Slicing a valley into transverse oscillators

A particle in two dimensions has H = −∇² + V with V = 4x² + 36(y − x²)² (ħ²/2m = 1). E₀ is its lowest energy. Bound E₀ from below by solving for y at fixed x, and from above by a trial state.

Bounds are rounded outwards (lower ones down, upper ones up). Gaps and percentages come from the rounded numbers as printed.

At fixed x the y oscillator has energy at least 6. So E₀ is at least the lowest level of a particle on the line, for which now V = 4x² + 6. Its ground state is even, so work on x > 0. For real W(x), integrating ‖ψ′ + Wψ‖² by parts gives H = A†A + U, with A = d/dx + W and U = V + W′ − W² (W(0) = 0 leaves no boundary term). As A†A ≥ 0, E₀ ≥ inf U, and a number lies under U if the difference can be written with no negative term.

With W = ax, U = (4 − a²)x² + a + 6, and inf U is largest near a = 2.00. For W = 2x,
  W′ = 2 and W² = 4x²
  U = 8
so E₀ ≥ 8.

Upper bound, in the plane. Under ψ², let x and y − κx² be independent Gaussians with variances α and β, and means 0. The Gaussian has ⟨H⟩ = 1/(4α) + 1/(4β) + ακ²/β + 4α + 36β + 108α²(1 − κ)², and α = 3/20, β = 1/10 and κ = 3/5 give E₀ ≤ 5/3 + 5/2 + 27/50 + 3/5 + 18/5 + 243/625 = 17429/1875 < 9.30.

So 8.00 ≤ E₀ ≤ 9.30, a gap of 14% of the zero-point energy. Numerically (uncertified) E₀ ≈ 9.063. On the same scale the lower bound misses it by 12%, and the upper by 2.6%. The problem on the line has its level near 8.000, so slicing causes 100% of the best lower bound's miss.